Bounds on the charge gap of a C₁₀H₁₀ non-Kekulé diradical with one triangle in the Hubbard model

The molecule is C₁₀H₁₀, with the SMILES [CH2]C([CH2])=CC(C=C)=C1C=C1. Its 10 carbons, numbered in that order, have one π orbital each, and the 10 bonds are 1–2–3, 4–5–6–7, 8–9–10, 2–4, 5–8 and 8–10. The Hamiltonian is H = −t Σ hᵢⱼ + U Σ nᵢ↑nᵢ↓, where hᵢⱼ = Σσ (c†ᵢσ cⱼσ + h.c.) hops along a bond. Here t = 1 and U = 4, so energies are in units of t.

E(N) is the lowest energy of this finite lattice model with N π electrons and any spin. We bound Δ = E(11) + E(9) − 2E(10), the model's ionization energy less its electron affinity.

Bounds are rounded outwards (lower ones down, upper ones up). Differences and percentages come from the printed numbers.

The Hückel levels are −2.3324, −1.8106, −1.3733, −0.5509, 0, 0.3746, 1 (twice), 1.5876 and 2.1050, so 10 free electrons close a shell below a gap of 0.3746. Atom by atom, the frontier orbitals are (0.71, 0, −0.71, 0, 0, 0, 0, 0, 0, 0) at 0 and (0.31, −0.12, 0.31, −0.57, 0.33, 0.14, −0.38, 0.31, −0.22, −0.22) at 0.3746.

energy | N = 9 | N = 10 | N = 11 | second difference
free electrons | −12.1344 | −12.1344 | −11.7598 | 0.3746
least interaction energy | 0 | 0 | 4 | 4
best determinant found (upper bounds) | −5.831 | −4.253 | −1.337 | 1.338
Lanczos vector (upper bounds) | −7.009 | −5.249 | −2.265 | 1.224

The Lanczos vectors have spins 1/2, 1 and 3/2. To prove Δ > 0, lower bounds on E(9) and E(11) must add up to more than 2×(−5.249) = −10.498. For each N we minimize ⟨H⟩ over moments for which ⟨A†B⟩ is a positive semidefinite matrix and ⟨A†(Σnᵢ − N)⟩ = 0, averaging over the four permutations of the atoms that preserve H, and verify the dual solution in interval arithmetic. For N = 9 and 11 every multiplet has a member with total Sᶻ = ½, so that is fixed too. Rung 0 draws A and B from 1, cᵢσ, nᵢ, nᵢ↑nᵢ↓, cᵢ↑cᵢ↓ and the spins Sᵢ, and each later rung adds a family, all together with adjoints, spin-rotated images and i ↔ j.

rung | added | most moments | seconds | E(9) ≥ | E(10) ≥ | E(11) ≥ | Δ ≥ | Δ ≤
0 | – | 408 | 0.8 | −12.133 | −11.372 | −7.370 | −9.005 | 13.470
1 | nᵢ↓cᵢ↑ on the 10 atoms | 584 | 1.1 | −7.813 | −6.456 | −3.654 | −0.969 | 3.638
2 | Sᶻᵢcⱼ↑ + S⁻ᵢcⱼ↓ on the 10 bonds | 1180 | 5.0 | −7.313 | −5.644 | −2.820 | 0.365 | 2.014
3 | Sᶻᵢcₖ↑ + S⁻ᵢcₖ↓ on the 10 pairs i, k two bonds apart | 2173 | 22 | −7.173 | −5.469 | −2.686 | 0.639 | 1.664
4 | c†ᵢσ cⱼσ′ and cᵢσ cⱼσ′ on the 10 bonds | 2878 | 34 | −7.162 | −5.461 | −2.650 | 0.686 | 1.648
5 | c†ⱼ↓cᵢ↑cᵢ↓ on the 10 bonds | 3950 | 66 | −7.122 | −5.419 | −2.567 | 0.809 | 1.564

Rung 2 is the first to prove Δ > 0. By the last, 10 electrons are favoured over both 9 and 11 for every chemical potential between −5.249 + 7.122 = 1.873 and −2.567 + 5.249 = 2.682. From rung 3 on, the interaction provably widens the free gap of 0.3746. The last brackets on the three energies are 0.113, 0.170 and 0.302 wide, which makes that on Δ 0.755 wide, or 62% of the trial states' |Δ|.

Rung 4 gives these bounds when it is told less about the sector.

rung 4 with | E(9) ≥ | E(10) ≥ | E(11) ≥ | Δ ≥ | Δ ≤
no condition on Sᶻ | −7.171 | −5.461 | −2.659 | 0.668 | 1.648
only ⟨Σnᵢ⟩ = N | −7.172 | −5.461 | −2.659 | 0.667 | 1.648

These are some of the last rung's uncertified moments, with the symmetry-averaged trial states' in brackets.

moment | N = 9 | N = 10 | N = 11
⟨n₁⟩ | 0.983 (0.990) | 1.003 (1.002) | 1.093 (1.032)
⟨n₂⟩ | 0.973 (0.984) | 1.006 (1.005) | 1.131 (1.059)
⟨n₄⟩ | 0.933 (0.938) | 1.013 (1.015) | 1.155 (1.127)
⟨n₅⟩ | 0.939 (0.946) | 1.030 (1.042) | 1.158 (1.185)
⟨n₆⟩ | 0.978 (0.985) | 1.007 (1.008) | 1.063 (1.060)
⟨n₇⟩ | 0.982 (0.988) | 1.007 (1.008) | 1.060 (1.061)
⟨n₈⟩ | 0.737 (0.715) | 1.000 (1.027) | 1.094 (1.088)
Σ⟨nᵢ↑nᵢ↓⟩ | 0.714 (0.747) | 0.897 (0.926) | 1.608 (1.652)

For other values of U rung 3 gives:

U | E(9) | E(10) | E(11) | Δ ≥ | trial Δ | Δ ≤
1 | [−10.393, −10.375] | [−9.689, −9.649] | [−8.781, −8.755] | 0.124 | 0.168 | 0.248
2 | [−9.024, −8.966] | [−7.879, −7.758] | [−6.311, −6.147] | 0.181 | 0.403 | 0.645
8 | [−5.386, −5.099] | [−3.177, −2.984] | [2.852, 3.387] | 3.434 | 4.256 | 4.642
16 | [−4.124, −3.801] | [−1.649, −1.551] | [11.919, 12.478] | 10.897 | 11.779 | 11.975